Magnetization steps of spins 1/2 on a polyhedron of 4 triangles and 12 quadrilaterals

All 16 sites have spin s = 1/2. H = Σ J Sᵢ·Sⱼ over 30 bonds:
J = 1 on the path 1–2–…–16, 1–3, 1–9, 2–8, 3–7, 3–16, 4–13, 4–15, 5–7, 6–13, 7–12, 8–11, 9–16, 10–12, 12–16, 14–16
Bound the lowest energy E(S) of each total spin. With M the total Sᶻ, which M are provably the ground state's in H − hM?

Bounds on E(S) are rounded outwards (lower ones down, upper ones up), and the largest ε is rounded up. Gaps, steps and percentages come from the printed numbers.

The polarized state has E(8) = 30×0.25 = 7.5. A magnon Σ uᵢS⁻ᵢ lowers this by ε if εuᵢ = Σⱼ J sⱼ(uᵢ − uⱼ). Here Σⱼ J sⱼ is 1.5 on {1,2,5,6,10,11,14,15}, 2.5 on {3,7,12,16} and 2 on {4,8,9,13}, which leads to ε(ε − 2)⁴(ε³ − 6ε² + 9ε − 3)(ε⁴ − 8ε³ + 22ε² − 24ε + 17/2)² = 0. The largest ε is the top root of ε³ − 6ε² + 9ε − 3, just under 3.8794. Magnons are bosons whose hard cores and SᶻSᶻ repulsion (J > 0) only raise the energy, so E(8 − k) ≥ 7.5 − 3.8794k, and ε is the saturation field.

For S = 3, split H − (11/6)M into solvable pieces and their symmetry images, whose minima add up to a lower bound. S(A) sums the spins on the sites A, and a ⊗ b → c gives the sizes of two spins and of their sum. M′ is a piece's own M:
  (1/3) S₁·S₉ − (1/3)M′ is least at 1/2 ⊗ 1/2 → 0: (1/3)×(−3/4) − (1/3)×0 = −1/4; likewise S₂·S₈, S₄·S₅, S₄·S₁₅, S₆·S₁₃, S₈·S₁₁, S₉·S₁₀ and S₁₃·S₁₄
  (1/6) S₃·S₄ − (1/6)M′ is least at 1/2 ⊗ 1/2 → 0: (1/6)×(−3/4) − (1/6)×0 = −1/8; likewise S₇·S₈, S₉·S₁₆ and S₁₂·S₁₃
  (1/6) S₃·S(4,7,16) is least at 1/2 ⊗ 3/2 → 1: (1/6)×(−5/4) = −5/24; likewise S₇·S(3,8,12), S₁₂·S(7,13,16) and S₁₆·S(3,9,12)
  (1/6) S₃·S(1,2,4,7,16) is least at 1/2 ⊗ 5/2 → 2: (1/6)×(−7/4) = −7/24; likewise S₇·S(3,5,6,8,12), S₁₂·S(7,10,11,13,16) and S₁₆·S(3,9,12,14,15)
  (1/6) S₄·S(3,5,13,15) is least at 1/2 ⊗ 2 → 3/2: (1/6)×(−3/2) = −1/4; likewise S₈·S(2,7,9,11), S₉·S(1,8,10,16) and S₁₃·S(4,6,12,14)
  (1/3) S(1,2,3)² − M′ is least at spin 1/2: (1/3)×(3/4) − 1×(1/2) = −1/4; likewise S(5,6,7)², S(10,11,12)² and S(14,15,16)²
  (1/3) S(1,8)·S(2,9) − (1/3)M′ is least at 1 ⊗ 1 → 0: (1/3)×(−2) − (1/3)×0 = −2/3; likewise S(4,6)·S(5,13), S(4,14)·S(13,15) and S(8,10)·S(9,11)
  (1/6) S(1,16)·S(3,9) − (1/6)M′ is least at 1 ⊗ 1 → 0: (1/6)×(−2) − (1/6)×0 = −1/3 [8 images]
Bonds in several pieces get their full J: 2/3 + 1/3 = 1 on 1–2; 2/3 + 2×1/6 = 1 on 1–3; 2×1/3 + 2×1/6 = 1 on 1–9, 4–13; 6×1/6 = 1 on 3–4, 3–7 (and bonds equivalent by symmetry). The pieces' fields total 1 + 2×1/3 + 1/6 = 11/6 on 1, 2, 5, 6, 10, 11, 14, 15; 1 + 5×1/6 = 11/6 on 3, 7, 12, 16; 4×1/3 + 3×1/6 = 11/6 on 4, 8, 9, 13. Subtract the squares' s(s+1) terms, 3. The sum is −8×1/4 − 4×1/8 − 4×5/24 − 4×7/24 − 4×1/4 − 4×1/4 − 4×2/3 − 8×1/3 − 3 = −89/6, so at M = S, E(S) ≥ −89/6 + (11/6)S.

A moment bound minimizes ⟨H⟩ requiring only ⟨O†O⟩ ≥ 0 for spin polynomials O of a given degree, and that S² acts as S(S+1) in the moments used. From degree 2 it also uses two facts about a sector's lowest state: ⟨[H, Sᵢ·Sⱼ×Sₖ]⟩ = 0, and ⟨[O, [H, O]]⟩ ≥ 0 for O = Σ c Sᵢ·Sⱼ. At S = 3 the sizes are 21 (<0.1 s) and 757 (2 s) moments. Certified bounds on E(S), with the pieces retuned for each S:
S | multiplets | magnons ≥ | pieces ≥ | degree 1 ≥ | degree 2 ≥ | trial ≤
7 | 15 | 3.620 | 3.333 | −5.963 | 3.620 | 3.621
6 | 104 | −0.259 | −0.500 | −8.590 | 0.303 | 0.450
5 | 440 | −4.139 | −4.000 | −10.802 | −2.533 | −2.062
4 | 1260 | −8.018 | −7.000 | −12.617 | −4.853 | −4.260
3 | 2548 | −11.897 | −9.334 | −14.051 | −6.671 | −6.057
2 | 3640 | −15.777 | −10.500 | −15.115 | −7.984 | −7.594
1 | 3432 | −19.656 | −10.500 | −15.820 | −8.747 | −8.390
0 | 1430 | −23.536 | −10.500 | −16.172 | −8.988 | −8.826

Relative to the spectrum's width, about 7.5 + 8.826 = 16.326, the worst gaps to the trial energies are 90% for magnons (at S = 0), 20% for pieces (at S = 3), 59% for degree 1 (at S = 7) and 3.8% for degree 2 (at S = 3).

M = S is lowest wherever its trial energy − hS is below the lower bound − hS′ of every other spin S′. That proves these steps below saturation:
  M = 0 between h = 0 and −8.747 + 8.826 = 0.079
  M = 6 between h = 0.45 + 2.533 = 2.983 and 3.62 − 0.45 = 3.17
  M = 7 between h = 3.621 − 0.303 = 3.318 and 7.5 − 3.621 = 3.879
The widest of these, at 7/8 of the full M, spans 14% of the saturation field. The table leaves M = 1, 2, 3, 4 and 5 undecided.